Nine strictly correlated electrons in a super-Gaussian dot

In the continuous plane, nine electrons have a density ρ ∝ exp(−r³). Pairs at distance d repel with w = 1/d − 1/√(d² + 16). V is the least mean repulsion of any plan, a joint distribution of the 9 positions with density ρ.

Bounds on V are rounded outwards (lower ones down, upper ones up), and percentages come from the printed numbers unless stated otherwise.

A first bound uses only ∫r²ρ ≈ 9·0.659 ≈ 5.93. As Σ_{i<j} d² = 9Σ|r_i|² − |Σr_i|², the mean d² of the 36 pairs is at most (1/4)·5.93 ≈ 1.48, and since w is falling and convex in d², V is at least 36 times w at that d²: V ≥ 20.9.

Upper bounds. The mean number N(r) within r is 1, 2, … at r = 0.319, 0.456, 0.569, 0.672, 0.773, 0.880, 1.00, 1.17. Cut ρ into 1800 thin annuli of equal weight, deal them into 200 equally likely configurations, optimize each one's angles and rotate it at random. Placing electrons at N(r) = t, 1 + t, 2 + t, … for 0 < t < 1 gives V ≤ 28.658, the zigzag t, 2 − t, 2 + t, 4 − t, 4 + t, … gives 28.522, and annealing the deal gives 28.486 (7 s).

Lower bounds. Suppose w ≥ g = u(r) + u(r′) + Σ_{l≤L} K_l(r, r′) cos lθ at all radii and mutual angles θ, where each kernel K_l is positive semidefinite. Summed over all pairs and self-pairs, its term is a sum of squared multipole moments, which average at least those of ρ (zero for l > 0). So V ≥ 8∫ρu + ½∬ρρK₀ − ½Σ∫ρK_l(r, r). A semidefinite program finds g in 18 radial splines, and interval arithmetic checks it everywhere, lowering it slightly where needed. Gaps to the best plan are relative to its repulsion:
L | unknowns | V ≥ | gap | time | g at r = r′ = 0.72
0 | 171 | 18.683 | 34% | 5 s | 0.459
1 | 342 | 25.389 | 11% | 5 s | 0.733 + 0.387 cos θ
2 | 513 | 27.575 | 3.2% | 6 s | 0.892 + 0.612 cos θ + 0.179 cos 2θ
3 | 684 | 28.285 | 0.71% | 6 s | 0.991 + 0.759 cos θ + 0.288 cos 2θ + 0.084 cos 3θ
4 | 855 | 28.443 | 0.15% | 8 s | 1.044 + 0.839 cos θ + 0.351 cos 2θ + 0.130 cos 3θ + 0.032 cos 4θ
6 | 1197 | 28.454 | 0.11% | 13 s | 1.061 + 0.865 cos θ + 0.372 cos 2θ + 0.146 cos 3θ + 0.044 cos 4θ + 0.007 cos 5θ
8 | 1539 | 28.455 | 0.11% | 20 s | 1.061 + 0.866 cos θ + 0.372 cos 2θ + 0.147 cos 3θ + 0.044 cos 4θ + 0.007 cos 5θ + 0.001 cos 6θ + 0.001 cos 8θ
Terms of g under 0.0005 in size are left out.

So 28.455 ≤ V ≤ 28.486. What follows is uncertified. In the best plan, multipole fluctuations account for 5% of the unrounded gap (l = 0), 16% (l = 1), 5% (l = 2), 5% (l = 3), 3% (l = 4) and 3% (l = 5). The rest is any other l, w − g on the plan's pairs, and discretization.

The bound's derivative approximates the Kantorovich potential v = δV/δρ; a trap −v would balance the repulsion. The last three columns are averages over the best plan, for an electron at r and for the count within r:
r | N(r) | ρ | v − v(1.4) | outward force | distance to nearest neighbour | count's variance
0.14 | 0.20 | 3.2 | 6.43 | 1.6 | 0.59 | 0.16
0.25 | 0.62 | 3.1 | 6.16 | 3.0 | 0.59 | 0.24
0.39 | 1.48 | 3.0 | 5.62 | 4.4 | 0.60 | 0.31
0.5 | 2.37 | 2.8 | 5.06 | 5.5 | 0.62 | 0.66
0.59 | 3.20 | 2.6 | 4.52 | 6.6 | 0.56 | 0.21
0.68 | 4.08 | 2.3 | 3.93 | 6.8 | 0.59 | 0.46
0.77 | 4.97 | 2.0 | 3.32 | 6.7 | 0.63 | 0.26
0.86 | 5.82 | 1.7 | 2.73 | 6.4 | 0.70 | 0.43
0.96 | 6.67 | 1.3 | 2.11 | 6.0 | 0.70 | 0.26
1.1 | 7.63 | 0.84 | 1.32 | 5.2 | 0.75 | 0.23
1.3 | 8.49 | 0.35 | 0.390 | 4.1 | 0.86 | 0.45
1.4 | 8.72 | 0.20 | 0 | 3.7 | 0.92 | 0.21

How closely the rounded series for g follow w at r = r′ = 0.72 (rounded and not yet lowered, they can slightly exceed it):
θ | w | L = 1 | L = 2 | L = 4 | L = 8
15° | 5.071 | 1.107 | 1.638 | 2.266 | 2.347
30° | 2.434 | 1.068 | 1.512 | 1.930 | 1.967
45° | 1.567 | 1.007 | 1.325 | 1.513 | 1.521
60° | 1.143 | 0.927 | 1.109 | 1.142 | 1.143
75° | 0.897 | 0.833 | 0.895 | 0.881 | 0.887
90° | 0.740 | 0.733 | 0.713 | 0.725 | 0.733
105° | 0.635 | 0.633 | 0.579 | 0.631 | 0.633
120° | 0.563 | 0.540 | 0.497 | 0.563 | 0.564
150° | 0.483 | 0.398 | 0.451 | 0.477 | 0.480
180° | 0.459 | 0.346 | 0.459 | 0.458 | 0.459

Each program's dual is a relaxed pair distribution. In any plan 9 + 2⟨Σ_{i<j} cos lθ⟩ is a mean square, but these distributions need to keep it nonnegative only for l ≤ L:
l | L = 1 | L = 2 | L = 4 | L = 8 | plan
1 | 0.4 | 0.1 | 0.1 | 0.1 | 0.1
2 | −57 | 1.8 | 0.4 | 0.3 | 0.2
3 | 33 | −46 | 4 | 5 | 5
4 | 62 | 38 | 1.6 | 1.4 | 1.1
5 | −24 | 9 | −13 | 0.5 | 0.4
6 | −27 | 42 | 48 | 35 | 38

Some of the plan's configurations, as radii and angles from the outermost, with their repulsion before rounding:
1.2 at 0°, 1.1 at 164°, 1.0 at 82°, 0.86 at 266°, 0.63 at 211°, 0.59 at 321°, 0.52 at 37°, 0.51 at 125°, 0.10 at 250°: repulsion 28.8
1.6 at 0°, 1.0 at 149°, 0.90 at 74°, 0.85 at 253°, 0.71 at 313°, 0.60 at 197°, 0.54 at 20°, 0.42 at 116°, 0.17 at 275°: repulsion 28.1
1.6 at 0°, 1.0 at 138°, 0.89 at 246°, 0.85 at 68°, 0.75 at 308°, 0.61 at 190°, 0.54 at 12°, 0.36 at 110°, 0.23 at 268°: repulsion 28.0
1.3 at 0°, 1.1 at 134°, 0.96 at 245°, 0.84 at 67°, 0.72 at 306°, 0.67 at 187°, 0.45 at 12°, 0.37 at 115°, 0.27 at 252°: repulsion 28.7
1.1 at 0°, 1.1 at 128°, 1.0 at 244°, 0.80 at 64°, 0.72 at 304°, 0.71 at 185°, 0.40 at 9°, 0.38 at 118°, 0.30 at 245°: repulsion 28.8